Quantum bond vibrations in a C₁₄H₁₂ skeleton with one five-membered ring and one seven-membered ring

In a Su–Schrieffer–Heeger model without Coulomb terms, 14 π electrons in all, each of spin ½, move on 14 carbon atoms, bonded along 1–2–3–4–5–6–7–8–9–10–11–12–3, 4–10, 5–13–14. The one-electron matrix h has −t on each of the 15 bonds, and each t is the coordinate of its own untruncated oscillator, with the potential (t − 1)²/κ and the quantum ω. In units of an unstrained bond's hopping, κ = 1 and ω = 0.05. Enclose the ground energy E, counted from the free oscillators' zero-point energy.

Bounds are rounded outwards (lower ones down, upper ones up), and both terms of a bond's energy are rounded so as to lower it. The tables' gaps come from the printed numbers.

At t = 1, det(x + h) = (x² − x − 1)(x¹² + x¹¹ − 13x¹⁰ − 12x⁹ + 60x⁸ + 46x⁷ − 125x⁶ − 67x⁵ + 122x⁴ + 33x³ − 49x² − 2x + 4). The occupied Hückel levels are −2.426, −1.807, −1.618, −1.294, −0.868, −0.779, −0.350, which give −18.284. A Lewis structure that doubles 1–2, 3–12, 4–5, 6–7, 8–9, 10–11, 13–14, at t = 2, gives E ≤ −7·3 = −21.

At any geometry the electrons' energy is at least −tr|X|, with X = h − μ, and tr|X| ≤ tr(A + XA⁻¹X)/2 for every matrix A > 0. That is quadratic in the t's, so H lies above a set of softened harmonic oscillators. For μ = 0 and a diagonal A, each atom adds −A/2. A bond gains −ct², with c the mean of 1/A on its two atoms, and its ground energy is −c/(1 − κc) + (ω/2)(√(1 − κc) − 1).
A = 2.5, as in McClelland's bound, gives E ≥ −14·1.25 − 15(0.6667 + 0.0057) = −27.586. Better, take A = 1.9 on the two atoms with one bond, 2.4 on the eight atoms with two bonds and 2.8 on the four atoms with three bonds:
two bonds of type 1–2: c = 215/456, 1 − κc = 241/456, energy −0.8922 − 0.0069
four bonds of type 2–2: c = 5/12, 1 − κc = 7/12, energy −0.7143 − 0.006
six bonds of type 2–3: c = 65/168, 1 − κc = 103/168, energy −0.6311 − 0.0055
three bonds of type 3–3: c = 5/14, 1 − κc = 9/14, energy −0.5556 − 0.005
So E ≥ −(2·1.9 + 8·2.4 + 4·2.8)/2 − 2·0.8991 − 4·0.7203 − 6·0.6366 − 3·0.5606 = −27.2808.

From above, relaxing the bonds to t = 1 + κp, with p the bond order, moves the levels to −3.76, −2.90, −2.63, −2.17, −1.63, −1.31, −0.67, at an elastic cost of 5.961. From the unrounded levels, that determinant gives E ≤ −24.192, and mixing in states with one phonon and one electron–hole pair gives E ≤ −24.224 (40 ms). The unrounded levels' HOMO–LUMO gap goes from 0.666 to 1.265. The tables give upper minus lower bound relative to the upper bound's gain over Hückel, here 5.940. The choice A = |X|, with μ at the Fermi level, makes the inequality exact at one geometry. At the relaxed one its diagonal is 1.81, 2.27, 2.34, 2.32, 2.35, 2.09, 2.12, 2.14, 2.07, 2.39, 2.08, 2.11, 2.27, 1.81. The first two rows are worked above, and each later bound is a separate certificate with a full matrix A.
A | E ≥ | gap
a number | −27.586 | 57%
by number of bonds | −27.2808 | 51%
|X| with every t ≈ 1.61 | −26.207 | 33%
|X| at the relaxed geometry | −24.348 | 2.1%
optimized (80 ms) | −24.345 | 2.0%

At the relaxed geometry the comparison potential touches the true one and is convex, so for classical nuclei that geometry is the global minimum (to 10⁻⁶ in energy). The optimized A leaves frequencies of 0.37, 0.41, 0.45, 0.49, 0.52, 0.53, 0.56, 0.59, 0.65, 0.70, 0.71, 0.74, 0.76, 0.77, 0.80 times ω. Against the determinant it loses 0.153, 1.9% of that in the potential's minimum and 98.1% in zero-point energy, while the phonon admixture gains 0.032. Uncertified:
bonds | Hückel p | relaxed t | mean t in the lower bound
1–2, 13–14 | 0.89 | 1.93 | 1.93
2–3 | 0.44 | 1.34 | 1.35
3–4 | 0.55 | 1.58 | 1.57
3–12 | 0.58 | 1.60 | 1.60
4–5 | 0.54 | 1.57 | 1.56
4–10 | 0.43 | 1.38 | 1.39
5–6 | 0.59 | 1.61 | 1.60
5–13 | 0.44 | 1.35 | 1.35
6–7 | 0.67 | 1.67 | 1.66
7–8 | 0.62 | 1.62 | 1.61
8–9 | 0.67 | 1.68 | 1.68
9–10 | 0.58 | 1.59 | 1.58
10–11 | 0.57 | 1.59 | 1.58
11–12 | 0.69 | 1.68 | 1.68

one change | range of relaxed t | E ≥, relaxed A | E ≥, optimized A | E ≤ | gap
ω = 0.03 | as above | −24.286 | −24.285 | −24.211 | 1.2%
ω = 0.3 | as above | −25.123 | −25.041 | −24.362 | 11%
ω = 0.5 | as above | −25.743 | −25.550 | −24.453 | 18%
ω = 1 | as above | −27.294 | −26.717 | −24.637 | 33%
κ = 0.1 | 1.04 to 1.09 | −18.890 | −18.890 | −18.874 | 2.7%
κ = 0.2 | 1.08 to 1.18 | −19.495 | −19.494 | −19.465 | 2.5%
κ = 0.3 | 1.12 to 1.27 | −20.100 | −20.099 | −20.057 | 2.4%
κ = 1.2 | 1.39 to 2.13 | −25.571 | −25.564 | −25.421 | 2.0%
κ = 1.5 | 1.46 to 2.42 | unstable | −27.408 | −27.223 | 2.1%